Barta bounds for the 3dσ level of FB¹³⁺ at R = 0.6

An electron in ℝ³ has H = −½Δ − 9/r_A − 5/r_B in atomic units, with A and B fixed 0.6 apart. With ξ = (r_A+r_B)/0.6 and η = (r_B−r_A)/0.6, 3dσ is f(ξ)g(η), where f has no node and g has 2 nodes. We enclose its energy E without any integral.

Bounds are rounded outwards (lower ones down, upper ones up). Gaps come from the printed bounds.

For E = −(50/9)p², 2r_Ar_B(H−E) acts on fg as the sum of
X = −(ξ²−1)∂² − 2ξ∂ + p²(ξ²−1) − 8.4ξ and Y = −(1−η²)∂² + 2η∂ + p²(1−η²) − 2.4η.
X's lowest eigenvalue α and Y's third β grow with p and cancel at 3dσ, so α + β ≥ 0 at some p proves E ≥ −(50/9)p². Barta's inequality, applied between the nodes, keeps them within the ranges of Xf/f and Yg/g for trial functions with the right numbers of nodes. These ratios have poles unless Xf and Yg vanish at the nodes.

From below, take p = 1.595, t = (ξ−1)/(ξ+1) in [0,1), and f = (ξ+1)^(1.6333) e^(−1.595ξ)h(t). Then Xf/f has the term (3.19×2.6333 − 8.4)ξ ≥ 0.000227, and the rest is −6.8435 − 2.6677t − [t(1−t)²h″ + (1 − 5.1134t − 2.2666t²)h′]/h. Put h = exp(∫v dt) with v = 0.4521. That makes the rest
−7.2956 − 0.5603t + 1.4335t² − 0.2044t³,
whose turning and end values are −7.2956 at t = 0, −7.3520 at 0.20 and −6.6268 at 1. Adding the ξ term's 0.000227, α ≥ −7.352.
Put g = (η+0.478)(η−0.7145)exp(∫v dη) with v = ℓ + (η+0.478)(η−0.7145)(−0.0351 − 0.0111η), where ℓ ≈ 0.3802 + 0.3372η has the least degree that makes Yg vanish at −0.478 and 0.7145. Then Yg/g = 2.5440 − 2.4η − 2.5440η² − (1−η²)(0.5031 + 0.2090η + 0.0632η² − 0.0314η³ − 0.0067η⁴ + 0.0007η⁵ + 0.0001η⁶) + 2η(0.3922 + 0.3493η − 0.0325η² − 0.0111η³) − (−5.3128 − 1.8154η − 1.4097η² + 0.1351η³ + 0.0444η⁴), the last bracket coming from differentiating the factor (η+0.478)(η−0.7145). That is
7.3538 − 0.0093η + 0.0041η² + 0.0403η³ + 0.0033η⁴ − 0.0321η⁵ − 0.0068η⁶ + 0.0007η⁷ + 0.0001η⁸,
whose turning and end values are 7.3549 at η = −1, 7.3531 at −0.84, 7.3560 at −0.35, 7.3523 at 0.25, 7.3589 at 0.82 and 7.3542 at 1. So β ≥ 7.352, α + β ≥ 0, and E ≥ −(50/9)(1.595)² ≥ −14.134. Here and below, coefficients are shown rounded, but each step and value uses the exact ones.

From above, take p = 1.565, and f = (ξ+1)^(1.683) e^(−1.565ξ)h(t). Then Xf/f has the term (3.13×2.683 − 8.4)ξ ≤ −0.00221, and the rest is −6.951 − 2.832t − [t(1−t)²h″ + (1 − 4.894t − 2.366t²)h′]/h. Put h = exp(∫v dt) with v = 0.39. That makes the rest
−7.341 − 1.076t + 1.227t² − 0.152t³,
whose turning and end values are −7.341 at t = 0, −7.591 at 0.48 and −7.342 at 1. Adding the ξ term's −0.00221, α ≤ −7.34.
Put g = (η+0.475)(η−0.713)exp(∫v dη) with v = ℓ + (η+0.475)(η−0.713)(−0.034 − 0.009η), where ℓ ≈ 0.380 + 0.320η has the least degree that makes Yg vanish at −0.475 and 0.713. Then Yg/g = 2.449 − 2.4η − 2.449η² − (1−η²)(0.485 + 0.196η + 0.058η² − 0.028η³ − 0.005η⁴ + 0.0006η⁵ + (8×10⁻⁵)η⁶) + 2η(0.392 + 0.331η − 0.032η² − 0.009η³) − (−5.355 − 1.805η − 1.332η² + 0.132η³ + 0.036η⁴)
= 7.319 − 0.007η − 0.028η² + 0.029η³ + 0.009η⁴ − 0.029η⁵ − 0.005η⁶ + 0.0006η⁷ + (8×10⁻⁵)η⁸,
whose turning and end values are 7.301 at η = −1, 7.301 at −0.96, 7.319 at −0.10 and 7.289 at 1. So β ≤ 7.32, α + β ≤ −0.02, and E ≤ −(50/9)(1.565)² ≤ −13.60.

At p = 1.595, α's floor −7.352 becomes −9.52 without the coefficient 0.4521. At p = 1.595, β's floor 7.352 becomes 6.87 with the node −0.478 at −0.528, 6.64 with the node −0.478 at −0.428, 5.53 with the node 0.7145 at 0.6645, 6.18 with the node 0.7145 at 0.7645, 7.28 without the coefficient −0.0351 and 7.336 without the coefficient −0.0111. Without (ξ+1)^(1.6333), Xf/f would fall like −5.21ξ and give no bound.

Tuning p, the nodes and the polynomials in the two exponents, of the listed degrees in t and η, gives these bounds on E. It starts from a fit to the finite-difference results below. The slack is how far the floors lie under α and β at the true p.
degrees | lower | upper | gap/(−E) | slack under α, β | time
0, 2 | −18.7 | −12.2 | 46% | 2, 0.06 | 50 ms
0, 3 | −18.6 | −12.4 | 44% | 2, 0.01 | 60 ms
1, 4 | −14.14 | −13.70 | 3.1% | 0.02, 0.001 | 70 ms
1, 5 | −14.13 | −13.70 | 3.1% | 0.02, 0.0001 | 0.1 s
2, 6 | −14.083 | −14.062 | 0.15% | 0.006, 4×10⁻⁵ | 0.1 s
3, 8 | −14.0685 | −14.0668 | 0.012% | 0.0001, <10⁻⁶ | 0.1 s
4, 10 | −14.068198 | −14.068102 | 0.00068% | 3×10⁻⁵, <10⁻⁶ | 0.2 s

Finite differences, uncertified, give E ≈ −14.0681 and α = −β ≈ −7.348, with g vanishing at η ≈ −0.478 and 0.714.